Delsarte–Yudin and Cohn–Woo three-point bounds for 13 particles on the sphere S² with the logarithmic repulsion −ln r

N = 13 classical particles lie on the unit sphere in ℝ³, and r is the chord between two. The energy E sums −ln r over all 78 pairs, and E₀ is its minimum.

Bounds are rounded outwards (lower ones down, upper ones up). The percentages that pairs and triples leave or close come from the printed bounds.

With t = x·y = 1 − r²/2, a pair has f(t) = −½ ln(2 − 2t). The zonal polynomials of S² are P₁ = t, P₂ = (3t² − 1)/2, P₃ = (5t³ − 3t)/2, P₄ = (35t⁴ − 30t² + 3)/8, P₅ = (63t⁵ − 70t³ + 15t)/8, P₆ = (231t⁶ − 315t⁴ + 105t² − 5)/16, … By the addition theorem, each structure factor S_k = 1 + (2/13) Σ_pairs P_k(t) is a sum of squares. For h = Σ c_k P_k,
E = 84.5 c₀ − 6.5 h(1) + Σ_pairs (f − h) + 6.5 Σ_(k≥1) c_k S_k,
so E₀ ≥ 84.5 c₀ − 6.5 h(1) if h ≤ f and c₁, c₂, … ≥ 0.

Where should h touch f? The uniform moments are ⟨t^j⟩ = 0, 1/3, 0, 1/5, 0, 1/7, … If S₁ to S_m vanished, a particle's 12 partners would have Σ t^j = 13⟨t^j⟩ − 1 = −1, 10/3, −1, 8/5, −1, 6/7, … up to j = m. Rule m, the Gauss or Radau quadrature for these sums, puts w partners at each root t of a polynomial. As f's derivatives are nonnegative, its Hermite interpolant there is an h ≤ f. Each has c_k ≥ 0, and proves E₀ ≥ 6.5 Σ w f. The last column is the rule's own 1 + Σ w P_(m+1)(t), which no real configuration can make negative. All entries are calculated from the unrounded t and w.
m | polynomial | t (w) | f(t) | lower bound | S_(m+1)
1 | 12t + 1 | −1/12 (12) | −0.3866 | −30.16 | −4.9
2 | (t + 1)(33t − 7) | −1 (2.93), 7/33 (9.08) | −0.6931, −0.2274 | −26.60 | −4.6
3 | 27t² + 6t − 7 | −0.632 (5.68), 0.410 (6.32) | −0.5916, −0.08272 | −25.240 | −2.2
4 | (t + 1)(35t² − 2t − 7) | −1 (1.16), −0.420 (5.59), 0.477 (5.25) | −0.6931, −0.5217, −0.02278 | −24.9560 | −0.78
5 | 20t³ + 15t² − 6t − 3 | −0.898 (1.91), −0.341 (5.08), 0.489 (5.01) | −0.6670, −0.4934, −0.01052 | −24.9229 | 3.2
At m = 6, the rule has a root outside (−1, 1). Rule 5 has S₇ = 3.5, S₈ = −1.7, S₉ = 0.55, S₁₀ = 0.83, S₁₁ = 0.74. Imposing S_k ≥ 0 up to k = 20 gives −24.9170.

For an explicit h of degree 5, round the nodes to −0.9, −0.9, −0.3, −0.3, 0.5, 0.5 (doubled where h is tangent). Calculated unrounded and shown to 6 decimals, f's divided differences are
order 0: −0.667501, −0.667501, −0.477756, −0.477756, 0, 0
order 1: 0.263158, 0.316241, 0.384615, 0.597195, 1
order 2: 0.088472, 0.113957, 0.265724, 0.503507
order 3: 0.042474, 0.108405, 0.297228
order 4: 0.047094, 0.134874
order 5: 0.0627
h = −0.667501 + 0.263158(t + 0.9) + 0.088472(t + 0.9)² + 0.042474(t + 0.9)²(t + 0.3) + 0.047094(t + 0.9)²(t + 0.3)² + 0.0627(t + 0.9)²(t + 0.3)²(t − 0.5)
= −0.347527 + 0.494521t + 0.24947t² + 0.204405t³ + 0.166223t⁴ + 0.0627t⁵
= −0.231126 + 0.644035 P₁ + 0.261298 P₂ + 0.109629 P₃ + 0.037994 P₄ + 0.007962 P₅.
Here f − h = (t + 0.9)²(t + 0.3)²(t − 0.5)² f⁽⁶⁾(ξ)/720 ≥ 0, h(1) = 0.829792 and E₀ ≥ −24.924.

Could real particles follow rule 5? Call its shells A, B, C. The polynomials ℓ_a = Σ ℓ_ak P_k that are 1 on shell a and 0 on the others are 0.2153 − 0.1917 P₁ + 0.863 P₂, 0.2295 − 0.8837 P₁ − 1.4415 P₂, 0.5552 + 1.0754 P₁ + 0.5784 P₂. Sums of their products would be uniform averages, so a pair in shell c, at t, would carry 13 Σ ℓ_ak ℓ_bk P_k(t)/n_k − ℓ_a(1)δ_bc − ℓ_b(1)δ_ac triangles with the other sides a and b, where n_k = 1, 3, 5 counts harmonics. The table uses the unrounded t and ℓ, and takes each triangle on one of its sides.
ab on c | Gram determinant | count
AA on A | −2.868 | 0.061
AB on A | −1.28 | −0.217
AC on A | −0.063 | 1.068
BB on A | −0.249 | 1.48
BC on A | 0.138 | 3.816
CC on A | −0.716 | 0.124
BB on B | 0.571 | 1.964
BC on B | 0.642 | 1.558
CC on B | 0.241 | 2.014
CC on C | 0.516 | 1.919
The count is negative for AB on A. The count is positive, although a negative determinant forbids the triangle, for AA on A, AC on A, BB on A and CC on A.

For three distinct particles x, y, z let u = x·y, v = x·z, p = y·z − uv and q = (1 − u²)(1 − v²). The zonal polynomials of the azimuths about x become Q₀ = 1, Q₁ = p, Q₂ = 2p² − q, Q₃ = 4p³ − 3pq, Q₄ = 8p⁴ − 8p²q + q², Q₅ = 16p⁵ − 20p³q + 5pq², … Averaged over triples, M_k[i, j] = 11⟨u^i v^j Q_k⟩ + ⟨u^(i+j) (1 − u²)^k⟩ is positive semidefinite, by the same addition theorem, and the Gram determinant requires q ≥ p². A semidefinite program adds this up to total degree D, and interval arithmetic verifies its bound.
D | moments | nearest shells t (w) with w > 0.06, uncertified | lower bound | seconds
10 | 66 | …, −0.91 (0.8), −0.49 (3.6), −0.17 (2.1), 0.47 (3.6), 0.54 (1.4) | −24.9083 | 0.4
12 | 101 | …, −0.53 (2.6), −0.27 (2.8), 0.17 (0.3), 0.45 (3.1), 0.56 (1.7) | −24.8961 | 0.99
14 | 146 | …, −0.4 (3.3), −0.14 (1.2), 0.34 (1.3), 0.51 (3.5), 0.61 (0.3) | −24.8895 | 3.9
16 | 203 | …, −0.48 (3), −0.25 (2.1), 0.06 (0.4), 0.4 (2.2), 0.54 (2.7) | −24.8847 | 12

The best of 1000 numerical descents has, numerically, the point group C2v, 6 kinds of site (4 + 2 + 2 + 2 + 2 + 1) and the Delaunay coordinations 4 (×1), 5 (×10), 6 (×2), with t from −0.999 to 0.610. Its verified energy gives −24.8847 ≤ E₀ ≤ −24.8667. Random positions average −15.065, so the correlation energy (the amount that the upper bound saves) is 9.802. Pairs alone leave 0.51% of the correlation energy. Triples close 17.3% of that at D = 10, 41.6% at D = 12, 54.7% at D = 14 and 64.2% at D = 16, leaving 0.18%.

At D = 12 the gain over pairs (uncertified) falls to 94% without M₀, 2% without M₁, 43% without M₂, 49% without M₃ and 76% without M₄. It stays above 95% without any one of q ≥ p² and M₅. These tests don't cover the other constraints. At D = 16, S₁ to S₉ are 0, 0.00089, 0.0022, 0.013, 0.15, 3.6, 1.4, 0.41, 0.041 in the relaxed optimum (where 0 means under 10⁻⁴) and 0, 0.00079, 0.018, 0.0087, 0.25, 3.4, 1.5, 0.47, 0.061 in the trial. On the trial, the certificate's slack comes from penalized triangles (28%), M₄ (17%), M₃ (13%), M₂ (13%), M₀ (9%), M₁ (7%), M₇ (6%) and smaller terms (7%). No pair's slack can exceed the gap, so interval bounds on it show that a ground state has every r ≥ 0.44.